Four electrons in a row of four wells, in one dimension

Four electrons (ħ = m = 1) move in the continuum on the whole line, in the potential v(x) = −6.5 exp(−(x + 3.25)²) − 6 exp(−(x + 1.25)²) − 6.5 exp(−(x − 1.25)²) − 6.5 exp(−(x − 3.25)²). They have the softened Coulomb repulsion w(r) = 2/√(r² + 0.25). E is the lowest singlet, and E′ the lowest triplet.

Bounds, including those on v and orbital energies, are rounded outwards (lower ones down, upper ones up). Gaps come from the printed numbers.

Cutting the line at ±7 with Neumann conditions can only lower E, and v ≥ −0.001 outside. With one, two, three or four electrons out there, their repulsion dropped and the rest bounded as below, the energy is at least −13.971 − 0.001 = −13.972, −10.460 − 2 × 0.001 = −10.462, −5.526 − 3 × 0.001 = −5.529 or −4 × 0.001 = −0.004. So a lower bound for |x| < 7 holds on the whole line, up to −13.972.

Inside the cuts, orbitals 1 to 5 have energies of at least −5.526, −5.350, −4.992, −4.717, −3.235. Dropping w gives E ≥ −2 × 5.526 − 2 × 5.350 = −21.752.

A preliminary trial state gives E ≤ −16.48. Bazley's inequality w ≥ P[P(w + c)⁻¹P]⁻¹P − c holds for any projection P and shift c > 0. If P keeps the orbital products with energy under the cutoff −16.48 + 6c, all others stay at or above −16.48, and a finite matrix gives the bound. Projected singly, the pairs in the orbitals (1,1,2,2), even or odd under exchange, would trade means for harmonic means:
pair | number | ⟨w⟩ | 1/⟨1/(w + 0.1)⟩ − 0.1
(1,1) even | 1 | 2.173 | 1.693
(1,2) odd | 3 | 0.445 − 0.006 ≈ 0.439 | 0.413
(1,2) even | 1 | 0.445 + 0.006 ≈ 0.451 | 0.416
(2,2) even | 1 | 2.377 | 1.870
First order is about −21.752 + 2.173 + 3 × 0.439 + 0.451 + 2.377 ≈ −15.434. The cutoff −15.88 keeps 153 singlets and gives −16.519. The best trial state's main configurations in the first eight orbitals have these uncertified weights.
orbitals | energy | in that matrix's lowest state | in the best trial state
(1,1,2,2) | −2 × 5.526 − 2 × 5.350 = −21.752 | 0.5038 | 0.4916
(2,2,3,3) | −2 × 5.350 − 2 × 4.992 = −20.684 | 0.1553 | 0.1550
(1,1,4,4) | −2 × 5.526 − 2 × 4.717 = −20.486 | 0.1120 | 0.1146
(1,1,2,4) | −2 × 5.526 − 5.350 − 4.717 = −21.119 | 0.0739 | 0.0780
(3,3,4,4) | −2 × 4.992 − 2 × 4.717 = −19.418 | 0.0355 | 0.0382
(2,3,3,4) | −5.350 − 2 × 4.992 − 4.717 = −20.051 | 0.0215 | 0.0239
(1,2,2,5) | −5.526 − 2 × 5.350 − 3.235 = −19.461 | 0.0153 | 0.0147
all others | – | 0.0827 | 0.0840

Rayleigh–Ritz with walls at ±7 gives upper bounds, and gaps are relative to w's effect, 5.24.
c | cutoff | Neumann states | lower | upper | gap | time
0.1 | −15.88 | 153 | −16.519 | −16.505 | 0.27% | 0.12 s
0.5 | −13.48 | 424 | −16.5131 | −16.5091 | 0.076% | 0.29 s
1 | −10.48 | 1094 | −16.5114 | −16.5096 | 0.034% | 1.3 s
So −16.5114 ≤ E ≤ −16.5096. Removing electrons in turn (the least spin is lowest, by Lieb–Mattis) leaves three electrons in [−13.97044, −13.97020], costing 2.53916 to 2.54120, then two electrons in [−10.45975, −10.45974], costing 3.51045 to 3.51070, then one electron in [−5.52554, −5.52553], costing 4.93420 to 4.93422.

The same method encloses the other states.
state | bound without w (inside the cuts) | main orbitals and weight | lower | upper | minus E
lowest triplet | −21.394 | (1,2,2,3), 66% | −16.4078 | −16.4056 | [0.1018, 0.1058]
lowest quintet | −20.585 | (1,2,3,4), 96% | −16.27617 | −16.27569 | [0.23343, 0.23571]
The ratio of the quintet's excitation energy to the triplet's lies in [2.20, 2.32].

Other repulsions give:
w | E | E′ − E
0.2/√(r² + 0.25) | [−21.13306, −21.13241] | [0.39911, 0.40176]
0.5/√(r² + 0.25) | [−20.2582, −20.2532] | [0.3365, 0.3452]
1/√(r² + 0.25) | [−18.9105, −18.9052] | [0.2168, 0.2269]
3/√(r² + 0.25) | [−14.3219, −14.3205] | [0.0511, 0.0566]